Spectral gap of a quantum graph with eleven vertices and 19 wires

The wires are BH, CE, EH, FG, GJ of length 1; AH, BC, CD, EF of length 2; AB, BG, CJ, HI of length 3; AF, BD, CI, DG, FI, JK of length 4. The Hamiltonian is −d²/dx², with ψ continuous and outgoing slopes that add up to zero at each vertex, so λ₁ = 0. Bound the gap λ₂. How far does it rise when two vertices are merged?

Bounds are rounded outwards (lower ones down, upper ones up). Percentages and ratios come from the printed bounds.

Cutting JK disconnects the graph, so rearrangement compares it only with an interval of the same length 49 (Nicaise): λ₂ ≥ π²/2401 ≥ 0.00411.

From above, take ψ linear on each wire, with A = −2, B = −1, C = −1, D = 0, E = −1, F = 0, G = 1, H = −2, I = −2, J = 4, K = 12.

wire | ℓ | ∫ψ′² | ∫ψ | ∫ψ²
AB | 3 | 1/3 | −9/2 | 7
AF | 4 | 1 | −4 | 16/3
AH | 2 | 0 | −4 | 8
BC | 2 | 0 | −2 | 2
BD | 4 | 1/4 | −2 | 4/3
BG | 3 | 4/3 | 0 | 1
BH | 1 | 1 | −3/2 | 7/3
CD | 2 | 1/2 | −1 | 2/3
CE | 1 | 0 | −1 | 1
CI | 4 | 1/4 | −6 | 28/3
CJ | 3 | 25/3 | 9/2 | 13
DG | 4 | 1/4 | 2 | 4/3
EF | 2 | 1/2 | −1 | 2/3
EH | 1 | 1 | −3/2 | 7/3
FG | 1 | 1 | 1/2 | 1/3
FI | 4 | 1 | −4 | 16/3
GJ | 1 | 9 | 5/2 | 7
HI | 3 | 0 | −6 | 12
JK | 4 | 16 | 32 | 832/3
all | 49 | 167/4 | 3 | 1072/3

With its mean removed, λ₂ ≤ (167/4)/(1072/3 − 3²/49) = 24549/210004 ≤ 0.1169.

On all such functions, ∫ψ′² − 0.108∫ψ² has the diagonal (0.7593, 1.949, 2.151, 0.64, 2.356, 1.604, 2.259, 2.581, 0.4373, 1.295, 0.106) and the off-diagonals −1.018 for ℓ = 1, −0.536 for ℓ = 2, −0.3873 for ℓ = 3 and −0.322 for ℓ = 4. Of its pivots 0.759, 1.75, 1.99, 0.378, 1.56, 1.21, 0.211, −24.4, 0.745, 1.02, 0.0046, one is negative, so these functions' gap exceeds 0.108. The rest of a general ψ vanishes at the vertices, adds its energy without a cross term, and costs at least π²/16. By Cauchy–Schwarz, 1/λ₂ ≤ 1/0.108 + 16/π², so λ₂ ≥ 0.09190. Dividing the wires into equal elements, the same two arguments give:

length | nodes | lower | upper | width/upper | time
1 | 41 | 0.09722 | 0.09820 | 1.0% | 2 ms
1/2 | 90 | 0.09736 | 0.09761 | 0.26% | 5 ms
1/4 | 188 | 0.097392 | 0.097453 | 0.063% | 20 ms
1/8 | 384 | 0.097400 | 0.097416 | 0.016% | 0.1 s

On a wire of length ℓ, a solution of energy k² is fixed by its end values, which allows an exact count. The number of levels below k² is Σ⌊kℓ/π⌋ plus the number of negative Gaussian pivots of the vertex matrix with diagonal Σ cot kℓ and off-diagonals −1/sin kℓ.

Here every kℓ is below π, so only the pivots count.

k | pivots, A to K | count
0.31209 | 2.46, 5.67, 6.43, 1.22, 5.07, 3.91, 0.738, −68.8, 2.44, 3.33, 3.0×10⁻⁵ | 1
0.3121 | 2.46, 5.67, 6.43, 1.22, 5.07, 3.91, 0.737, −68.9, 2.44, 3.33, −3.3×10⁻⁵ | 2

The count alone gives 0.0974001 ≤ λ₂ ≤ 0.0974065, and its lower bound is 24 times the first one.

Merging is one constraint, so the new gap lies between λ₂ and λ₃. The same count gives λ₃ ≤ 0.1734, and is repeated for eight of the 55 pairs, starting where the trial ψ differs most.

merged | trial ψ at its vertices | new λ₂ ≥ | new λ₂ ≤ | change of midpoint
A with K | −2, 12 | 0.16751 | 0.16752 | +72%
F with K | 0, 12 | 0.17057 | 0.17058 | +75%
C with J | −1, 4 | 0.13313 | 0.13314 | +37%
G with J | 1, 4 | 0.11649 | 0.11650 | +20%
E with G | −1, 1 | 0.10649 | 0.10650 | +9.3%
B with F | −1, 0 | 0.098309 | 0.098310 | +0.93%
D with E | 0, −1 | 0.097686 | 0.097687 | +0.29%
A with I | −2, −2 | 0.097444 | 0.097446 | +0.04%

Among these, the largest rise is 75%, for F with K.